A particle in a floor plan of seven rectangles

· A B C
· D · ·
E F G ·

The columns are 4, 4, 2 and 2 wide, and the rows, from the top, 2, 1 and 1 high. Bound the lowest eigenvalue λ of the continuum −∇² in the lettered region, with ψ = 0 on its walls. Is the five-point finite-difference eigenvalue a bound here?

Bounds are rounded outwards (lower ones down, upper ones up). Gaps and percentages come from the printed bounds.

Enlarging the region lowers λ, so the enclosing 12×4 box gives λ ≥ π²(1/144 + 1/16) ≥ 0.6853. Rounding it into a disc of the same area 30 also lowers it (Faber–Krahn), so λ ≥ 2.4048²π/30 ≥ 0.6056. Along a wall-to-wall chord of length ℓ, the kinetic energy is at least π²/ℓ² per unit probability. Summed over the axis-parallel chords through a point, 1/ℓ² is 1/100 + 1/16 = 29/400 in F; 1/64 + 1/16 = 5/64 in A; 1/16 + 1/16 = 1/8 in D; 1/64 + 1/4 = 17/64 in B and C; 1/100 + 1 = 101/100 in E and G. So λ ≥ 29π²/400 ≥ 0.7155.

The inscribed 4×4 rectangle ADF gives λ ≤ π²/8 ≤ 1.234. A better trial state mixes the normalized ground states of two rectangles, each extended by zero: u₁ on ADF (4×4, level 1.234) and u₂ on ABC (8×2, level 2.622). Where they overlap, (∫uᵢuⱼ, ∫∇uᵢ·∇uⱼ) is (0.360, 0.278) for u₁u₂. These are rounded to the safe side, and ψ = 10u₁ + u₂ has ∫ψ² ≥ 108.2 and ∫|∇ψ|² ≤ 131.582, so λ ≤ 1.217.

Hersch's method gives each shared edge its own number p, and adds p∫ψ² over that edge to the energy on one side and −p∫ψ² on the other, which changes nothing in total. Each rectangle then separates into intervals with these Robin coefficients at their ends (∞ at walls), and λ is at least the lowest rectangle's level. The table gives each interval's two coefficients and its ground state, with rounded constants and coordinates measured within the rectangle, and adds up the exact levels, each rounded down.

rectangle | x ends: ground state | y ends: ground state | level ≥
A | (∞, 1.16): sin(0.657x) | (0.08, ∞): sin(0.833(2−y)) | 0.431 + 0.694 = 1.125
B | (−1.16, 1.18): sinh(1.16(2−x) + 2.4) | (∞, ∞): sin(πy/2) | −1.346 + 2.467 = 1.121
C | (−1.18, ∞): sinh(1.16(2−x)) | (∞, ∞): sin(πy/2) | −1.340 + 2.467 = 1.127
D | (∞, ∞): sin(πx/4) | (0.76, −0.08): cos(0.708y − 0.82) | 0.616 + 0.501 = 1.117
E | (∞, −2.95): sinh(2.95x) | (∞, ∞): sin(πy) | −8.703 + 9.869 = 1.166
F | (2.95, 2.95): sin(0.673x + 0.22) | (∞, −0.76): sin(0.828y) | 0.453 + 0.686 = 1.139
G | (−2.95, ∞): sinh(2.95(2−x)) | (∞, ∞): sin(πy) | −8.703 + 9.869 = 1.166

Hence λ ≥ 1.117, set by D. Subdividing tightens this. Each row below uses the optimal p on its grid for the lower bound, and Rayleigh–Ritz with piecewise biquadratic functions for the upper one. Graded parts grow as 1:3:5:… from both ends.

parts per side | numbers p | functions | lower | upper | gap/upper | time
1 | 6 | 13 | 1.123 | 1.192 | 5.8% | 8 ms
2 equal | 40 | 81 | 1.136 | 1.178 | 3.6% | 20 ms
4 equal | 192 | 385 | 1.151 | 1.171 | 1.7% | 40 ms
8 equal | 832 | 1665 | 1.1597 | 1.1688 | 0.78% | 0.1 s
8 graded | 832 | 1665 | 1.1640 | 1.1679 | 0.33% | 0.2 s
16 graded | 3456 | 6913 | 1.1664 | 1.1676 | 0.10% | 0.4 s

The certificate's 1.117 closes 89% of the gap between the chords' 0.7155 and the upper bound 1.1676.

On a box, the five-point Laplacian always underestimates λ. On this region it gives, in floating point:

spacing | inner points | eigenvalue | verdict
1/2 | 85 | 1.1685 | too high
1/3 | 217 | 1.1707 | too high
1/4 | 409 | 1.1707 | too high
1/6 | 973 | 1.1700 | too high
1/8 | 1777 | 1.1695 | too high
1/12 | 4105 | 1.1688 | too high
1/16 | 7393 | 1.1685 | too high

So it is not a lower bound here.